Lehmann's bounds on two ¹Σ⁺ levels of BeLiH⁶⁺ (line, R = 1.5 bohr)

Two electrons move in the continuum around fixed nuclei: Be, Li and H lie on a line in that order, with spacing R, where R = 1.5. In atomic units Ĥ = h₁ + h₂ + 1/r₁₂, with h = −∇²/2 − 4/r_Be − 3/r_Li − 1/r_H. Energies omit the nuclear repulsion, 3/1.5 + 12/1.5 + 4/3 ≈ 11.333. The point group is C∞v, of whose rotations about the z axis only multiples of 45° are used to sort the states. In the sector ¹Σ⁺ (totally symmetric), the levels are E₀ ≤ E₁ ≤ …, with each multiplet counted once. Enclose the lowest few together.

Energy bounds are rounded outwards (lower ones and ρ down, upper ones up), and certified gaps are rounded up. The height above E₀ and its percentage come from the printed bounds.

The states of h below −1.81 are counted by the eigenvalues above 1 of its Birman–Schwinger kernel. Expanding that in 1950 Sturmians, with a bound on the rest, shows that eigenvalue number 24 is at most 0.969, so there are only 23: 9×σ + 5×π + 2×δ. Gaussian orbitals |i⟩ approximate those, and 4×σ + 2×π more allow for correlation. Bounds on their residuals prove h ≥ Σ eᵢ|i⟩⟨i| − 1.81(1 − P), where P projects on all 31. These are the main ones used below, with their radius about the centre of charge, their mean inverse distance from each kind of centre (which shows where they sit) and their e:

orbital | √⟨r²⟩ | ⟨1/r_Be⟩ | ⟨1/r_Li⟩ | ⟨1/r_H⟩ | e
1σ | 1.01 | 3.96 | 0.69 | 0.34 | −10.363
2σ | 0.769 | 0.75 | 2.99 | 0.64 | −7.832
3σ | 1.20 | 1.09 | 1.11 | 0.62 | −4.315
4σ | 1.8 | 0.79 | 0.76 | 0.59 | −3.729
5σ | 2.0 | 0.80 | 0.74 | 0.73 | −3.519
6σ | 2.1 | 0.60 | 0.63 | 0.83 | −2.616

Without repulsion a configuration has its bare energy, the sum of its e. A state with an electron outside P is only known to lie above −10.363 − 1.81 = −12.173, a ceiling on every bound from these orbitals. Bazley's projection restores part of the repulsion: by Cauchy–Schwarz, 1/r₁₂ is at least the operator that is (Q r₁₂ Q)⁻¹ on a set Q of configurations and 0 elsewhere, so that replacement lowers every level.

Alone in Q, a configuration is lifted by 1/⟨r₁₂⟩, which is less than its true ⟨1/r₁₂⟩, while the others stay at their bare energies. The lowest few are:

sector | configuration | bare | ⟨r₁₂⟩ | bare + 1/⟨r₁₂⟩ | ⟨1/r₁₂⟩
¹Σ⁺ | (1σ)² | −10.363 − 10.363 = −20.726 | 0.5592 | −18.94 | 2.47
¹Σ⁺ | 1σ 2σ | −10.363 − 7.832 = −18.195 | 1.502 | −17.53 | 0.779
¹Σ⁺ | (2σ)² | −7.832 − 7.832 = −15.664 | 0.7423 | −14.32 | 1.87
¹Σ⁺ | 1σ 3σ | −10.363 − 4.315 = −14.678 | 1.394 | −13.96 | 1.09
¹Σ⁺ | 1σ 4σ | −10.363 − 3.729 = −14.092 | 1.849 | −13.55 | 0.759
¹Σ⁺ | 1σ 5σ | −10.363 − 3.519 = −13.882 | 1.909 | −13.36 | 0.799
¹Σ⁺ | 1σ 6σ | −10.363 − 2.616 = −12.979 | 2.470 | −12.57 | 0.577

That projection supplies a ρ ≤ Eₙ. Take the lowest n Ritz functions ψ of K correlated Gaussians, with upper bounds λ and residuals r = (Ĥ − λ)ψ. If their matrix of (Ĥ − x)(Ĥ − ρ) has k negative eigenvalues, then at least k levels lie between x and ρ, so Eₙ₋ₖ > x. That is Lehmann's bound. Even with half its kinetic energy, h is certified to stay above −22. So with T the electrons' kinetic energy and any s > 0, Ĥ + c ≥ (T + s)/2 for c = 44 + s/2. Dividing the product by Ĥ + c gives a weighted bound, in which (ρ + c)μ takes the place of ‖r‖² when x is near λ, for a certified μ ≥ 2⟨r|(T + s)⁻¹|r⟩. For comparison, "one by one" estimates the gap from applying that to single functions from the top down, each taking as its ρ the better of the result for the level above and Bazley's bound on it.

¹Σ⁺ has 13·14/2 (σ⊗σ) + 7·8/2 (π⊗π) + 2·3/2 (δ⊗δ) = 122 configurations. With Q made from the lowest orbitals:

orbitals | size of Q | E₀ ≥ | E₁ ≥ | E₂ ≥
1 | 1 | −18.938 | −18.195 | −15.664
2 | 3 | −18.922 | −17.498 | −14.678
4 | 4 | −18.918 | −17.498 | −14.678
5 | 7 | −18.898 | −17.470 | −14.267
7 | 16 | −18.862 | −17.467 | −14.216
12 | 25 | −18.848 | −17.458 | −14.209
23 | 63 | −18.835 | −17.456 | −14.187
27 | 90 | −18.786 | −17.439 | −14.146
31 | 122 | −18.653 | −17.423 | −14.064

Take n = 2, ρ = −14.064, s = 10 and c = 49. In brackets is each Ritz value's gap to its weighted lower bound, with both rounded outwards:

K | λ₀ | λ₁ | seconds
8 | −18.326 (1.922) | −17.225 (2.812) | 0.1
16 | −18.438 (0.342) | −17.337 (0.866) | 0.3
32 | −18.454 (0.053) | −17.377 (0.114) | 0.8
64 | −18.4567 (0.0056) | −17.382 (0.014) | 2.2
128 | −18.45696 (0.00051) | −17.3830 (0.0012) | 7.2
256 | −18.456986 (0.000040) | −17.383105 (0.000098) | 26

At K = 256, the certified gaps compare with the estimates from the matrix's diagonal alone:

level | ‖r‖²/(ρ − λ) | unweighted gap | μ(ρ + c)/(ρ − λ) | weighted gap | one by one
E₀ | 1.30/4.392986 ≈ 0.30 | 0.30 | 4.86×10⁻⁶·34.936/4.392986 ≈ 3.9×10⁻⁵ | 0.000040 | 0.00014
E₁ | 1.24/3.319105 ≈ 0.37 | 0.38 | 9.26×10⁻⁶·34.936/3.319105 ≈ 9.7×10⁻⁵ | 0.000098 | 9.7×10⁻⁵

level | leading configurations (uncertified) | best enclosure | height above E₀
E₀ | (1σ)² 93%, 1σ 2σ 5% | [−18.457026, −18.456986] | —
E₁ | 1σ 2σ 93%, (1σ)² 5% | [−17.383203, −17.383105] | [1.073783, 1.073921] (±0.0064%)